Entropy of a sixteen-vertex model on the square lattice

Each edge of the infinite square lattice is empty (0) or carries a bond (1). A vertex has Boltzmann weight 1 with no bond, one bond, three bonds or four bonds; and is otherwise forbidden. Bound κ = lim Z^(1/N), where Z sums these weights on a rectangle of N vertices, with the outgoing edges free. The entropy per vertex is ln κ.

Bounds are rounded outwards (lower ones down, upper ones up). Gaps and percentages come from the printed numbers.

Let λₙ and μₙ be the growth factors of Z per row on an open strip and on a cylinder, with rows of n vertices. Building Z column by column instead uses a matrix S that is symmetric, because the weights are mirror symmetric. Rayleigh's principle for S, with half of a strip as trial vector, gives κ^(n−m) ≥ λₙ/λₘ for even m < n, and tr Sⁿ gives κⁿ ≤ μₙ for even n (Calkin–Wilf).

Each growth factor is the top eigenvalue of a transfer matrix T, in which a row stands for the n edges that lead to the next. Rows equivalent under spatial symmetry or exchanging 0 with 1 form one class. Entry (i, j) sums the weights of all rows of class j that can follow one of class i. Rows that are forbidden, or that nothing can follow, are left out.

With no vertices a row is one free edge, so λ₀ = 2.
Strip of 1, on 0 alone: λ₁ = 5.
Strip of 2, on 00, 01: T = [7 6; 6 6], so λ₂ = (13 + √145)/2 ≈ 12.521.
Cylinder of 2, joined both ways round, on 00, 01: T = [5 2; 2 4], so μ₂ = (9 + √17)/2 ≈ 6.5616.
Strip of 3, on 000, 001, 010: T = [10 16 8; 8 16 7; 8 14 7] has the characteristic factor x³ − 33x² + 52x − 12, so λ₃ ≈ 31.354.
Cylinder of 3, on 000, 001: T = [6 12; 4 11], so μ₃ = (17 + √217)/2 ≈ 15.865.
Strip of 4, on 0000, 0001, 0010, 0011, 0101, 0110: T = [15 22 22 10 10 10; 11 22 18 10 10 10; 11 18 20 10 8 8; 10 20 20 14 8 8; 10 20 16 8 8 8; 10 20 16 8 8 12] maps (51, 46, 43, 46, 40, 42) to (4003, 3627, 3365, 3590, 3142, 3310), so 3590/46 ≤ λ₄ ≤ 3627/46. Numerically, λ₄ ≈ 78.514.
Cylinder of 4, on 0000, 0001, 0011, 0101: T = [9 20 12 6; 5 22 8 4; 6 16 12 4; 6 16 8 4] maps (51, 42, 41, 37) to (2013, 1655, 1618, 1454), so 1454/37 ≤ μ₄ ≤ 2013/51. Numerically, μ₄ ≈ 39.420.
Strip of 5, on 00000, 00001, 00010, 00011, 00100, 00101, 00110, 01001, 01010, 01110: T = [23 32 32 26 16 26 26 26 13 13; 16 32 24 26 12 26 24 26 12 14; 16 24 28 26 12 22 24 22 12 10; 13 26 26 36 12 26 26 22 11 11; 16 24 24 24 18 24 24 20 10 10; 13 26 22 26 12 22 20 20 9 11; 13 24 24 26 12 20 28 22 9 13; 13 26 22 22 10 20 22 24 9 11; 13 24 24 22 10 18 18 18 9 13; 13 28 20 22 10 22 26 22 13 17] maps (54, 49, 45, 48, 45, 42, 44, 41, 39, 44) to (10599, 9598, 8878, 9465, 8796, 8213, 8643, 8099, 7673, 8705), so 8796/45 ≤ λ₅ ≤ 8705/44. Numerically, λ₅ ≈ 196.61.
Cylinder of 6, on 000000, 000001, 000011, 000101, 000111, 001001, 001011, 010101: T = [20 72 60 60 24 30 48 8; 12 60 46 46 24 23 48 8; 10 46 58 46 26 23 44 6; 10 46 46 42 22 19 36 6; 8 48 52 44 32 18 48 8; 10 46 46 38 18 23 36 6; 8 48 44 36 24 18 40 4; 8 48 36 36 24 18 24 4] maps (44, 36, 35, 31, 35, 30, 30, 27) to (10828, 8910, 8634, 7590, 8580, 7446, 7424, 6664), so 7590/31 ≤ μ₆ ≤ 7446/30. Numerically, μ₆ ≈ 246.61.

Each eigenvalue lies between a Rayleigh quotient and the largest ratio (Tv)ᵢ/vᵢ of a positive vector (Collatz–Wielandt), and what follows uses those enclosures unrounded, or the exact values. The table skips some odd n, takes the best m, and gives the least gap so far in ln κ over the entropy, Δ ≈ 0.918 per vertex.
n | m | κ ≥ | κ ≤ | gap/Δ | time
1 | 0 | 2.5000 | – | – | <0.01 s
2 | 0 | 2.5020 | 2.5616 | 2.6% | <0.01 s
3 | 2 | 2.5041 | – | 2.5% | <0.01 s
4 | 2 | 2.5041 | 2.5058 | 0.074% | <0.01 s
5 | 4 | 2.5041 | – | 0.074% | <0.01 s
6 | 4 | 2.504132 | 2.504203 | 0.0031% | <0.01 s
8 | 6 | 2.5041327 | 2.5041366 | 0.00017% | <0.01 s
10 | 8 | 2.50413274 | 2.50413299 | 1.1×10⁻⁵% | 0.01 s
12 | 10 | 2.504132749 | 2.504132766 | 7.4×10⁻⁷% | 0.05 s

Parity matters here: λ₂/λ₁ = 2.504159 exceeds κ.

Altogether 0.9179424666 ≤ ln κ ≤ 0.9179424734. Averaging each vertex weight independently, like Pauling, gives κ ≈ 4 × 10/16 = 2.5000, whose logarithm lies 0.18% of Δ below the lower bound.